Bazley's matrices for the lowest Dᵉ state of two particles of masses 4/3 and 1 around a charge 6

In the continuum, with a fixed nucleus, in units of 1/6 bohr and 36 hartree,
H = 3p₁²/8 + p₂²/2 − 1/r₁ − 1/r₂ + 1/(6r₁₂).
Bound E, the bottom of the spectrum with L = 2 and even parity.

Final and intermediate bounds are rounded outwards (lower ones down, upper ones up), with their coefficients rounded in the safe direction. Gaps come from the printed bounds.

1. No repulsion. The lowest Dᵉ levels Eₖ are −13/18 (1s3d), −67/96 (1s4d), −103/150 (1s5d) and −49/72 (1s6d), with the continuum at −2/3, so E ≥ −0.72223. The radial functions, before normalizing, are
1s of particle 1: e^(−4r/3); 3d of particle 2: r²e^(−r/3); 4d of particle 2: (12r² − r³)e^(−r/4); 5d of particle 2: (525r² − 70r³ + 2r⁴)e^(−r/5).

2. The matrix B of r₁₂. With x < y the two radii, r₁₂'s Legendre series contains (x²/(3y) + y)P₀. Call the radial integrals Dₖ. For example, particle 1's 1s cloud, spherically averaged, lies at a mean distance r + 9/(16r) − (9/(16r) + 3/8)e^(−8r/3) from a point at radius r.
B₁₁ = D₀ ≈ 10.5625
B₁₂ = D₀ ≈ −3.36794
B₂₂ = D₀ ≈ 21.0352
B₁₃ = D₀ ≈ −1.31863
B₂₃ = D₀ ≈ −6.16484
B₃₃ = D₀ ≈ 34.5225

3. Projecting the repulsion. On any span of these states, 1/(6r₁₂) ≥ B⁻¹/6 by Cauchy–Schwarz, while states outside it keep at least the next bare level. With 1s3d alone, B₁₁ ≤ 10.563 gives E ≥ min(−13/18 + 1/(6·10.563), −67/96) ≥ −0.70645.
For more states, let M = 6B + diag(1/(Eₖ − e)). By Sylvester's law of inertia, the projected operator has as many levels below e as there are Eₖ < e, less the number of M's negative pivots. Each M below comes from the rounded B, and its pivots have the same signs with the exact B.
With 1s4d added, at e = −0.70603, above one bare level, M ≈ [1.6170, −20.20764; −20.20764, 249.4651] has pivots 1.62, −3.07. So E ≥ −0.70603.
With 1s5d added, at e = −0.70591, above one bare level, M ≈ [2.0713, −20.20764, −7.91178; −20.20764, 251.3155, −36.98904; −7.91178, −36.98904, 259.1010] has pivots 2.07, 54.2, −11.8. So E ≥ −0.70591.
Likewise, at e = −0.68894, above two bare levels, M ≈ [33.3289, −20.20764, −7.91178; −20.20764, 14.8113, −36.98904; −7.91178, −36.98904, 647.0177] has pivots 33.3, 2.56, −37.1, so the second Dᵉ level is at least −0.68894.

4. A trial state. Couple the orbitals e^(−14r) (s) and r²e^(−3r) (d), which have ⟨p²⟩ = 196 and 9, and ⟨1/r⟩ = 14 and 1.
The first has the potential 1/r − (1/r + 14)e^(−28r), which over the second's radial density 388.8r⁶e^(−6r) gives F⁰ ≈ 1 − 0.000030 − 0.000075 = 0.999895.
Multiplying the exponents by t gives ⟨H⟩ ≤ 78t² − 14.83335t, whose minimum at t ≈ 0.09509 proves E ≤ −0.70521.

Result: −0.70591 ≤ E ≤ −0.70521. Relative to the trial energy's rise above step 1, 0.01702, the gaps are 7.3% (one state), 4.8% (two states) and 4.1% (three states). Removing the outer particle within this sector takes between 1.387 and 1.413 hartrees.

Second case. With a fixed nucleus, in units of 1/10 bohr and 100 hartree,
H = 3p₁²/8 + p₂²/2 − 1/r₁ − 1/r₂ + 1/(10r₁₂).

1. No repulsion. The lowest Dᵉ levels Eₖ are −13/18 (1s3d), −67/96 (1s4d), −103/150 (1s5d) and −49/72 (1s6d), with the continuum at −2/3, so E ≥ −0.722223. The radial functions, before normalizing, are
1s of particle 1: e^(−4r/3); 3d of particle 2: r²e^(−r/3); 4d of particle 2: (12r² − r³)e^(−r/4); 5d of particle 2: (525r² − 70r³ + 2r⁴)e^(−r/5).

2. The matrix B of r₁₂. As in the last case.

3. Projecting the repulsion. On any span of these states, 1/(10r₁₂) ≥ B⁻¹/10 by Cauchy–Schwarz, while states outside it keep at least the next bare level. With 1s3d alone, B₁₁ ≤ 10.563 gives E ≥ min(−13/18 + 1/(10·10.563), −67/96) ≥ −0.712756.
For more states, let M = 10B + diag(1/(Eₖ − e)).
With 1s4d added, at e = −0.712377, above one bare level, M ≈ [4.0529, −33.67940; −33.67940, 279.5067] has pivots 4.05, −0.37. So E ≥ −0.712377.
With 1s5d added, at e = −0.712266, above one bare level, M ≈ [5.1853, −33.67940, −13.18630; −33.67940, 280.0416, −61.64840; −13.18630, −61.64840, 384.2885] has pivots 5.19, 61.3, −3.24. So E ≥ −0.712266.
Likewise, at e = −0.692530, above two bare levels, M ≈ [71.9461, −33.67940, −13.18630; −33.67940, 24.7084, −61.64840; −13.18630, −61.64840, 515.7764] has pivots 71.9, 8.94, −1.01, so the second Dᵉ level is at least −0.692530.

4. A trial state. Couple the orbitals e^(−9r) (s) and r²e^(−2r) (d), which have ⟨p²⟩ = 81 and 4, and ⟨1/r⟩ = 9 and 2/3.
The first has the potential 1/r − (1/r + 9)e^(−18r), which over the second's radial density (1024r⁶/45)e^(−4r) gives F⁰ ≈ 2/3 − 0.0000241 − 0.0000591 ≈ 0.666583.
Multiplying the exponents by t gives ⟨H⟩ ≤ 32.375t² − 9.600008t, whose minimum at t ≈ 0.1483 proves E ≤ −0.711661.

Result: −0.712266 ≤ E ≤ −0.711661. Relative to the trial energy's rise above step 1, 0.010562, the gaps are 10.4% (one state), 6.8% (two states) and 5.7% (three states). Removing the outer particle within this sector takes between 4.499 and 4.560 hartrees.

Third case. With a fixed nucleus, in units of 1/20 bohr and 400 hartree,
H = 3p₁²/8 + p₂²/2 − 1/r₁ − 1/r₂ + 1/(20r₁₂).

1. No repulsion. As in the last case.

2. The matrix B of r₁₂. As in the last case.

3. Projecting the repulsion. On any span of these states, 1/(20r₁₂) ≥ B⁻¹/20 by Cauchy–Schwarz, while states outside it keep at least the next bare level. With 1s3d alone, B₁₁ ≤ 10.563 gives E ≥ min(−13/18 + 1/(20·10.563), −67/96) ≥ −0.717489.
For more states, let M = 20B + diag(1/(Eₖ − e)).
With 1s4d added, at e = −0.717264, above one bare level, M ≈ [9.5648, −67.35880; −67.35880, 472.3907] has pivots 9.56, −1.97. So E ≥ −0.717264.
With 1s5d added, at e = −0.717194, above one bare level, M ≈ [12.3726, −67.35880, −26.37260; −67.35880, 472.5784, −123.29680; −26.37260, −123.29680, 723.2075] has pivots 12.4, 106, −5.77. So E ≥ −0.717194.
Likewise, at e = −0.695233, above two bare levels, M ≈ [174.1982, −67.35880, −26.37260; −67.35880, 48.0795, −123.29680; −26.37260, −123.29680, 807.1861] has pivots 174, 22.0, −5.62, so the second Dᵉ level is at least −0.695233.

4. A trial state. Couple the orbitals e^(−17r) (s) and r²e^(−4r) (d), which have ⟨p²⟩ = 289 and 16, and ⟨1/r⟩ = 17 and 4/3.
The first has the potential 1/r − (1/r + 17)e^(−34r), which over the second's radial density (131072r⁶/45)e^(−8r) gives F⁰ ≈ 4/3 − 0.000064 − 0.00015 ≈ 1.33312.
Multiplying the exponents by t gives ⟨H⟩ ≤ 116.375t² − 18.26667t, whose minimum at t ≈ 0.07848 proves E ≤ −0.716801.

Result: −0.717194 ≤ E ≤ −0.716801. Relative to the trial energy's rise above step 1, 0.005422, the gaps are 12.7% (one state), 8.5% (two states) and 7.2% (three states). Removing the outer particle within this sector takes between 20.05 and 20.22 hartrees.